Three proposed lower bounds for 6 electrons (5 up, 1 down) in a 3D trap

In the 3D continuum and in oscillator units, 6 electrons (5 up, 1 down) have H = Σ (pᵢ² + rᵢ²)/2 + Σ 0.3/rᵢⱼ, with 15 pairs. E is the lowest energy.
Test these claims.
(a) Use 1/r ≥ 3/(2·2.4) − r²/(2·2.4³). An antisymmetric state of 6 fermions needs 7 quanta, so E ≥ 3/2 + (29/2)·√(1 − 1.8/2.4³) + 6.75/2.4.
(b) Add a neutralizing ball of radius 2.4. The field's energy is positive, so Σ 1/rᵢⱼ ≥ 0.9·6²/2.4 − Σ rᵢⱼ²/(2·2.4³), and E ≥ 3/2 + (25/2)·√(1 − 1.8/2.4³) + 9.72/2.4.
(c) The oscillator shells give at least 14, and by convexity the classical potential energy is at least 6.75/1.8^(1/3), so E ≥ 14 + 6.75/1.8^(1/3).

Final and intermediate bounds are rounded outwards (lower ones down, upper ones up), with their coefficients rounded in the safe direction. The gap comes from the printed bounds.

1. A determinant. Fill the unit oscillator's orbitals, labelled by Cartesian quanta: (0,0,0) (1,0,0) (0,1,0) (0,0,1) (1,1,0) for spin up; (0,0,0) for spin down. The pair distribution follows from the form factors ⟨a|e^(ik·r)|b⟩, quoted without e^(−x/2), where x = k²/2. Each mode contributes the Laguerre polynomial Lₙ(y) on the diagonal, and the squared modulus (m!/n!)y^(n−m)[Lₘ^(n−m)(y)]² between m < n quanta, with y half the square of that component of k. The squared form factors between different orbitals average to x/3 for (0,0,0)(1,0,0), (0,0,0)(0,1,0), (0,0,0)(0,0,1); x²/15 for (0,0,0)(1,1,0), (1,0,0)(0,1,0), (1,0,0)(0,0,1), (0,1,0)(0,0,1); x/3 − 2x²/15 + x³/35 for (1,0,0)(1,1,0), (0,1,0)(1,1,0); x³/105 for (0,0,1)(1,1,0).
Averaged over directions, the square of the diagonal form factors' sum is 36 − 20x + 11x²/3 − 26x³/105 + x⁴/105.
Exchange removes the sum of all squared moduli, 5 + 19x²/15 + 2x³/105 + x⁴/105 (spin up) and 1 (spin down).
Halving the rest, Σ⟨e^(ik·rᵢⱼ)⟩ = (15 − 10x + 1.2x² − 2x³/15)e^(−x). By Fourier transformation, xʲe^(−x) adds to ⟨rˢ⟩ the Gaussian's value times (−s/2)(1 − s/2)…(j − 1 − s/2).
In Σ⟨1/rᵢⱼ⟩ the powers of x count as 1, 1/2, 3/4, 15/8 times √(2/π), which gives (15 − 5 + 0.9 − 1/4)·√(2/π) ≤ 8.4975.
No particle can lose a quantum, so the centre of mass is in its ground state, and the relative motion has the oscillator energy 5 + 15/2 = 25/2, half of it kinetic.

2. The upper bound. Stretching only the relative coordinates by t gives ⟨H⟩ ≤ 3/2 + 25/(4t²) + 25t²/4 + 2.5493/t. At t = 1.05, E ≤ 16.488.

3. A bound that holds. 1/r is convex in r², so 1/r ≥ 3/(2d) − r²/(2d³) for any d > 0, which leaves a solvable oscillator. The sum of rᵢⱼ² is the particle number times the sum of squared distances from the centre of mass, so only the relative modes soften, to a frequency Ω. Here Ω² = 1 − 1.8/d³ and the constant is 6.75/d. Filling shells, the relative modes give at least (25/2)Ω. At and near the optimized d:
d = 2.1: Ω = √(1 − 1.8/2.1³) ≥ 0.8975 and E ≥ 3/2 + (25/2)·0.8975 + 6.75/2.1 ≥ 15.933
d = 2.3: Ω = √(1 − 1.8/2.3³) ≥ 0.9230 and E ≥ 3/2 + (25/2)·0.9230 + 6.75/2.3 ≥ 15.972
d = 2.9: Ω = √(1 − 1.8/2.9³) ≥ 0.9623 and E ≥ 3/2 + (25/2)·0.9623 + 6.75/2.9 ≥ 15.856

4. The claims.
(a) comes to 17.835 (rounded down), and is false: the trial state lies at least 1.347 below it. The spatial function is antisymmetric only within the 5 up and the 1 down, which needs five quanta.
(b) comes to 17.207 (rounded down), and is false: the trial state lies at least 0.719 below it. The field's energy includes each electron's own, which has to be made finite by smearing and then subtracted. With balls, that takes off at least 0.9·6^(4/3)/2.4.
(c) comes to 19.548 (rounded down), and is false: the trial state lies at least 3.06 below it. Both numbers use the whole trap.

Result: 15.972 ≤ E ≤ 16.488. The gap is 20.7% of the trial energy's rise above the free level, 16.488 − 14 = 2.488.